Flux 0 or π in the extended Hubbard model on a chain with triangles, four-rings and three sites per cell

Spin-½ electrons move on an infinite one-dimensional lattice with sites A, B and C in each cell. Each cell's bonds, with the far end's cell offset in brackets, are of three types:
  α: A–B, A–B(1)
  β: B–C, C–B(1)
  γ: C–C(1)
Coordination numbers are 2 for A, and 4 for B and C.

  H = Σ_bonds [−t T_ij + V n_i n_j] + Σ_sites U d_i,

with T_ij = Σ_σ (c†_iσ c_jσ + h.c.), n_i = n_i↑ + n_i↓ and d_i = n_i↑ n_i↓. Here t = 1, V = 2 and U = 2. In a second model t has the opposite sign on B–C, in every cell. Which has the lower ground-state energy per site e, at n = 1/3, 2/3, 1, 4/3 and 5/3 electrons per site?

Bounds are rounded outwards (lower ones down, upper ones up). Gaps come from the printed numbers.

Only the product of signs around a ring matters. The mean diagonal element of the k-th power of the matrix −t_ij sums closed walks of k steps. For k = 2 to 5 it is 10/3, −2, 70/3 and −110/3 in the first model, and 10/3, 2, 18 and 70/3 in the second, so rings of three sites tell them apart.

Lower bounds come from Anderson's argument. In a symmetry-averaged state equivalent terms have equal means, so one cell of H − μ Σ n_i has the same mean as any cluster operator h with the same total coefficient for each type of term. That mean is at least the lowest level of h over all particle numbers. In the second model the symmetries may change signs of c, so within a type a hopping on a reversed bond counts with a minus sign. The coefficients are optimized on the sites A0 C0 B1 C1, and then on A0 C0 A1 B1 C1 B2 C2, there with T_ij and S_i·S_j allowed on further pairs (S_i the spin at i), in 3 s a point. Sites are named by position, so B1 is site B of cell 1. Upper bounds are from matrix-product states of bond dimension up to 56. The gap between the two is given relative to the energy that the upper bound gains over uncorrelated sites, filled at random so as to minimize just the on-site terms.

For the first model at n = 1, with sites numbered from 1 as listed, the coefficients on four sites, at μ = 2.54, round to
  h = −2 T_13 − 2(T_23 + T_34)/2 − T_24 + 2 d_1 + 2 d_3 + 2(d_2 + d_4)/2 + 4 n_1 n_3 + 4(n_2 n_3 + n_3 n_4)/2 + 2 n_2 n_4 − 2.54 n_1 − 2.54 n_3 − 2.54(n_2 + n_4)/2.
With 0, 1, 2, … electrons the lowest levels are about 0.00, −4.95, −7.74, −7.847, −7.845, −4.27, 0.64, 14.63, 30.76. The proved minimum gives e ≥ [−7.8469 + 2.54 × 3]/3 ≥ −0.076.

For the second, the coefficients on four sites, at μ = 8.79, round to
  h = −2 T_13 − T_23 + T_34 − T_24 + 2 d_1 + 2 d_3 + d_2 + d_4 + 4 n_1 n_3 + 2 n_2 n_3 + 2 n_3 n_4 + 2 n_2 n_4 − 8.79 n_1 − 8.79 n_3 − 4.4 n_2 − 4.39 n_4.
The levels are about 0.00, −10.93, −19.07, −22.92, −26.243, −26.244, −24.84, −16.84, −6.74. The proved minimum gives e ≥ [−26.2436 + 8.79 × 3]/3 ≥ 0.042.

The table's other lower bounds, including all those on 7 sites, come from separate certificates that are not shown. Unless stated otherwise, what follows uses the better lower bound in each row.
n | model | lower bound, 4 sites | lower bound, 7 sites | upper bound | uncorrelated sites | gap
1/3 | first | −0.981 | −0.827 | −0.715 | 0.370 | 10%
1/3 | second | −0.778 | −0.548 | −0.486 | 0.370 | 7.2%
2/3 | first | −0.905 | −0.419 | −0.277 | 1.481 | 8.1%
2/3 | second | −0.662 | −0.303 | −0.159 | 1.481 | 8.8%
1 | first | −0.076 | 0.501 | 0.572 | 3.333 | 2.6%
1 | second | 0.042 | 0.580 | 0.634 | 3.333 | 2.0%
4/3 | first | 3.450 | 3.633 | 3.648 | 6.593 | 0.51%
4/3 | second | 3.330 | 3.522 | 3.531 | 6.593 | 0.29%
5/3 | first | 8.931 | 9.008 | 9.032 | 10.593 | 1.5%
5/3 | second | 8.556 | 8.789 | 8.863 | 10.593 | 4.3%

The second energy minus the first lies, at
  n = 1/3: between −0.548 + 0.715 = 0.167 and −0.486 + 0.827 = 0.341, so the first model is lower.
  n = 2/3: between −0.303 + 0.277 = −0.026 and −0.159 + 0.419 = 0.26, so these bounds do not decide. The trial energies differ by 0.118.
  n = 1: between 0.580 − 0.572 = 0.008 and 0.634 − 0.501 = 0.133, so the first model is lower.
  n = 4/3: between 3.522 − 3.648 = −0.126 and 3.531 − 3.633 = −0.102, so the second model is lower.
  n = 5/3: between 8.789 − 9.032 = −0.243 and 8.863 − 9.008 = −0.145, so the second model is lower.
The 4-site bounds already decide n = 5/3. By continuity the two energies cross between n = 1 and 4/3.